The order of the low levels of BeLiHe⁷⁺ (line with spacings R and 2R, R = 0.8 bohr)

Two electrons move in the continuum around fixed nuclei: He, Li and Be lie on a line in that order, with spacings R and 2R, where R = 0.8. In atomic units Ĥ = h₁ + h₂ + 1/r₁₂, with h = −∇²/2 − 2/r_He − 3/r_Li − 4/r_Be. Energies omit the nuclear repulsion, 6/0.8 + 12/1.6 + 8/2.4 ≈ 18.333. The point group is C∞v, of whose rotations about the z axis only multiples of 45° are used to sort the states. Levels are numbered 1¹Σ⁺, 2¹Σ⁺, … in each sector. How much of their order can be proved?

Bounds are rounded outwards (lower ones down, upper ones up). Gaps come from the printed numbers.

The states of h below −2.06 are counted by the eigenvalues above 1 of its Birman–Schwinger kernel. Expanding that in 1950 Sturmians, with a bound on the rest, shows that eigenvalue number 26 is at most 0.991, so there are only 25: 9×σ + 5×π + 2×δ + φ. Gaussian orbitals |i⟩ approximate those, and 5×σ + 3×π more allow for correlation. Bounds on their residuals prove h ≥ Σ eᵢ|i⟩⟨i| − 2.06(1 − P), where P projects on all 36. These are the main ones used below, with their radius about the centre of charge, their mean inverse distance from each kind of centre (which shows where they sit) and their e:

orbital | √⟨r²⟩ | ⟨1/r_He⟩ | ⟨1/r_Li⟩ | ⟨1/r_Be⟩ | e
1σ | 1.12 | 0.43 | 0.66 | 3.94 | −10.757
2σ | 0.840 | 1.43 | 2.98 | 0.66 | −9.556
3σ | 1.28 | 1.93 | 1.30 | 0.67 | −6.115
1π | 1.26 | 0.70 | 0.96 | 0.77 | −4.975
4σ | 1.3 | 0.86 | 1.29 | 0.94 | −4.727

Without repulsion a configuration has its bare energy, the sum of its e. A state with an electron outside P is only known to lie above −10.757 − 2.06 = −12.817, a ceiling on every bound from these orbitals. Bazley's projection restores part of the repulsion: by Cauchy–Schwarz, 1/r₁₂ is at least the operator that is (Q r₁₂ Q)⁻¹ on a set Q of configurations and 0 elsewhere, so that replacement lowers every level. Here Q holds all 1296 products, and the true Ĥ in the same space gives upper bounds (13 s). Each gap is relative to the level's distance below the one-electron ion at −10.740.

level | leading configuration (uncertified) | its bare energy | lower | upper | gap
1¹Σ⁺ | 1σ 2σ 81% | −10.757 − 9.556 = −20.313 | −19.803 | −19.745 | 0.64%
1³Σ⁺ | 1σ 2σ over 99% | −10.757 − 9.556 = −20.313 | −19.711 | −19.675 | 0.40%
2¹Σ⁺ | (1σ)² 79% | −10.757 − 10.757 = −21.514 | −19.290 | −19.048 | 2.9%
3¹Σ⁺ | (2σ)² 97% | −9.556 − 9.556 = −19.112 | −17.470 | −17.314 | 2.4%
2³Σ⁺ | 1σ 3σ 98% | −10.757 − 6.115 = −16.872 | −16.303 | −16.269 | 0.61%
4¹Σ⁺ | 1σ 3σ 95% | −10.757 − 6.115 = −16.872 | −16.264 | −16.218 | 0.84%
1³Π | 1σ 1π 94% | −10.757 − 4.975 = −15.732 | −15.069 | −15.042 | 0.63%
1¹Π | 1σ 1π 92% | −10.757 − 4.975 = −15.732 | −15.050 | −15.019 | 0.72%
3³Σ⁺ | 1σ 4σ 90% | −10.757 − 4.727 = −15.484 | −14.756 | −14.716 | 1.0%
4³Σ⁺ | 2σ 3σ 94% | −9.556 − 6.115 = −15.671 | −14.723 | −14.678 | 1.1%
5¹Σ⁺ | 1σ 4σ 88% | −10.757 − 4.727 = −15.484 | −14.671 | −14.594 | 2.0%

The same calculation puts every other level at −14.437 or above, so exactly 5·1 + 1·2 + 4·3 + 1·6 = 25 states lie lower, counting each level's spin and spatial degeneracy. The proved order is 1¹Σ⁺ < 1³Σ⁺ < 2¹Σ⁺ < 3¹Σ⁺ < 2³Σ⁺ < 4¹Σ⁺ < {1³Π, 1¹Π} < {3³Σ⁺, 4³Σ⁺} < 5¹Σ⁺, with overlapping enclosures in braces. Repulsion puts 1³Σ⁺ below 2¹Σ⁺, although 1σ 2σ starts 1.201 above (1σ)².

Separate Temple–Lehmann bounds with correlated Gaussians narrow 1¹Σ⁺ to [−19.74756, −19.746807], 1³Σ⁺ to [−19.6759204, −19.6758755], 2¹Σ⁺ to [−19.06251, −19.06166], 3¹Σ⁺ to [−17.3262, −17.3233], 4¹Σ⁺ to [−16.2246, −16.2206] and 1³Π to [−15.04567, −15.04417].

Where one configuration makes up at least half of both a triplet and a singlet of the same symmetry, the best of these enclosures test Hund's rule. The means are those of the pure configuration in each spin:

configuration | levels | ⟨r₁₂⟩ | ⟨1/r₁₂⟩ | singlet − triplet | lower level
1σ 2σ | 1³Σ⁺, 1¹Σ⁺ | 1.75, 1.70 | 0.610, 0.692 | [−0.0716845, −0.0708866] | singlet
1σ 3σ | 2³Σ⁺, 4¹Σ⁺ | 2.01, 1.98 | 0.604, 0.682 | [0.0444, 0.0824] | triplet
1σ 1π | 1³Π, 1¹Π | 1.62, 1.58 | 0.733, 0.799 | [−0.00583, 0.02667] | undecided
1σ 4σ | 3³Σ⁺, 5¹Σ⁺ | 1.66, 1.62 | 0.772, 0.928 | [0.045, 0.162] | triplet